Diffusion coefficient of an exclusion process with neighbour-dependent hopping

Each site of an infinite chain is empty (0) or holds a particle (1). Strings of adjacent sites change at these rates:
0100 ⇌ 0010: 1 both ways
0101 ⇌ 0011: 10 both ways
1100 ⇌ 1010: 10 both ways
1101 ⇌ 1011: 1 both ways
In equilibrium the sites are independent, and 0, 1 have probabilities 2/3, 1/3. Particles are conserved, so there is no gap: if nothing else is conserved, hydrodynamics predicts that a wave of small wave number k relaxes at the rate Dk². Bound the Green–Kubo coefficient D.

Bounds are rounded outwards (lower ones down, upper ones up). Percentages come from the printed bounds, and the one after “at least” is rounded down.

The density is 1/3, and the particle number's variance per site is χ = 2/9. By the Varadhan–Spohn formula, Dχ is the infimum of ΣPc(d + δG)². The sum is over the forward moves, of probability P, rate c and particle displacement d, and δG is the change in any weighted count G of local patterns. G = 0 gives Dχ ≤ (8/81) + (4/81)(10) + (4/81)(10) + (2/81) = 10/9, so D ≤ 5.

Upper bounds. Let N count a pattern, with * for any site. Scaling one count optimally removes b²/A, where b = ΣPc·d·δG and A = ΣPc·δG². For G = N(1*11) − N(11*1), the flux Pc splits by (d, δG) as (1, −1): 3200/6561, (1, 0): 1174/2187, (1, 1): 176/2187, (1, 2): 40/6561. The distinct gains from a pattern of up to 4 sites that contains no 0, alone or less its mirror image:
G | b | A | D ≤
N(1*11) | −16/81 | 232/729 | 4.449
N(1*11) − N(11*1) | −32/81 | 16/27 | 3.815

Lower bounds. Take other reversible rates a, of either sign, on the same moves, such that forward minus backward rates in a window equal h(window less its last site) − h(window less its first). Then ΣPa·δG = 0 for every G, and Cauchy–Schwarz gives Dχ ≥ (ΣPad)²/Σ(Pa²/c).
With each rule padded to 4 sites, take a = 2 for 0100→0010, 3 for 0101→0011, 3 for 1100→1010, 4 for 1101→1011. Then h = 2[*1*] + [*11] − [1*1] + [11*], where brackets test a pattern. So Dχ ≥ (16/27)²/(356/405), and D ≥ 160/89.
With each rule padded to 6 sites, take a = 1 for 001000→000100, 2 for 001001→000101, 2 for 101000→100100, 3 for 101001→100101, 5 for 001010→000110, 2 for 001011→000111, 6 for 101010→100110, 3 for 101011→100111, 5 for 011000→010100, 6 for 011001→010101, 2 for 111000→110100, 3 for 111001→110101, 5 for 011010→010110, 2 for 011011→010111, 2 for 111010→110110, −1 for 111011→110111. Then h = [**1**] + [**1*1] + 4[**11*] − 4[**111] − [*1**1] − 3[*1*1*] + 4[*1*11] + 4[*11**] − 4[*111*] − [1**1*] + [1*1**] + 4[11*1*] − 4[111**]. So Dχ ≥ (2/3)²/(3086/3645), and D ≥ 2.362.

Optimizing over all patterns, or all such rates, within a window:
sites | independent choices of a | D ≥ | D ≤ | seconds
2 | – | – | 5.000 | <0.01
3 | – | – | 5.000 | <0.01
4 | 2 | 1.799 | 3.815 | <0.01
5 | – | – | 3.813 | 0.01
6 | 4 | 2.364 | 3.712 | 0.06
7 | – | – | 3.697 | 0.2
8 | 10 | 3.382 | 3.672 | 0.9
10 | 32 | 3.542 | – | 2

So 3.542 ≤ D ≤ 3.672, a width of 3.5% of the upper bound. The uncorrelated estimate G = 0 is too high by at least 36%. With the same rates at other densities (a on 8 sites, G on 7):
density | bound from G = 0 | D ≥ | D ≤
1/19 | 1.898 | 1.825 | 1.829
1/7 | 3.205 | 2.752 | 2.799
3/5 | 5.320 | 3.394 | 3.804
9/11 | 3.678 | 2.999 | 3.084